Relaxation rate of a birth–death process with cooperative self-activation

A count n = 0, 1, 2, … rises by one at rate b(n) = 16 + 0.5n²/(n² + 25) (inflow + cooperative self-activation) and falls by one at rate d(n) = 16 min(n, 4) + 2 max(n − 4, 0) (service + impatience). Bound the generator's gap Δ, with no cut-off on n.

Bounds are rounded outwards (lower ones down, upper ones up). Percentages come from the printed bounds.

For any observable f, the differences f(n+1) − f(n) decay under a tridiagonal matrix whose row n is −d(n), a(n) = b(n) + d(n+1), −b(n+1). Constants drop out, so its lowest level is Δ. A positive trial vector with successive ratios v(n) gives Chen's Barta-type bound Δ ≥ inf κ(n), κ = a(n) − d(n)/v(n−1) − b(n+1)v(n).
With v = 1, κ = (4n⁴ + 8n³ + 204n² + 150n + 2575)/[2(n² + 25)(n² + 2n + 26)] for n ≥ 4, and runs 831/52, 16.0, 15.9, 15.9, 319/164, 477/244, 1.96, …. Its least value is at n = 4, so Δ ≥ 319/164.
With v = 9/7, κ = (56n⁵ + 1338n⁴ + 5308n³ + 65776n² + 94550n + 806575)/[126(n² + 25)(n² + 2n + 26)] for n ≥ 4, and runs 593/52, 14.9, 18.4, 22.0, 11.5, 12.0, …. Its least value is at n = 0, so Δ ≥ 593/52.

From π(n+1)/π(n) = b(n)/d(n+1), the equilibrium π runs 0.367, 0.367, 0.184, 0.062, 0.016, 0.0038, …, with median 1. Hardy's inequality gives Δ ≥ 1/(4B), where B is the largest product of a tail's probability and the resistance Σ1/(πb) between it and the median. From the unrounded π, the largest on each side are 1/b(0) = 1/16 for n = 0 and 0.266 × 0.170 for n ≥ 2. So Δ ≥ 1/(4 × 0.0625) ≥ 4.00.

To force κ ≥ x, take p(n) = b(n+1)v(n) from the pivots p(n) = a(n) − x − b(n)d(n)/p(n−1). Long values of b, d and a are shown to five digits, but used unrounded:
n | b | d | a | p at x = 15.3, rounded down | at 15.4, up
0 | 16 | 0 | 32 | 16.7 | 16.6
1 | 833/52 | 16 | 2497/52 | 17.3 | 17.2
2 | 466/29 | 32 | 1858/29 | 19 | 18.8
3 | 1097/68 | 48 | 5449/68 | 24 | 23.6
4 | 664/41 | 64 | 3370/41 | 23.7 | 22.9
5 | 16.25 | 66 | 84.25 | 23.6 | 22.1
6 | 994/61 | 68 | 5264/61 | 24 | 20.8
7 | 2417/148 | 70 | 88.331 | – | 18
8 | 1456/89 | 72 | 8042/89 | – | 9.53
9 | 3473/212 | 74 | 92.382 | – | −50.2
As p(6) ≥ (7/5)b(7), continue with v = 7/5. Then κ(7 + j) − 15.3 ≥ (40j⁵ + 1207j⁴ + 15690j³ + 100259j² + 283600j + 58877)/[70(j² + 16j + 89)(j² + 14j + 74)] ≥ 0, so Δ ≥ 15.3. The pivot −50.2 shows that a finite block has a level at or below 15.4, so Δ ≤ 15.4.

The same two tests, with x optimized:
pivots kept | tail v | Δ ≥ | Δ ≤ | width over the best upper bound | seconds
2 | 11/8 | 12.6 | 22.2 | 62% | 0.2
4 | 14/9 | 15.22 | 16.7 | 9.6% | 0.2
6 | 10/7 | 15.350 | 15.67 | 2.1% | 0.2
9 | 11/8 | 15.3595 | 15.388 | 0.19% | 0.2
11 | 4/3 | 15.3607 | 15.3651 | 0.029% | 0.2
13 | 9/7 | 15.3609 | 15.3615 | 0.0039% | 0.2
15 | 9/7 | 15.3609 | 15.3610 | <0.001% | 0.2

So 15.3609 ≤ Δ ≤ 15.3610, a width of under 0.001% of the upper bound. Hardy reaches 26% of that bound, and v = 9/7 reaches 74%. The test function n has ⟨b⟩/Var n ≈ 16.0/1.03, about 1.01 times that bound (uncertified).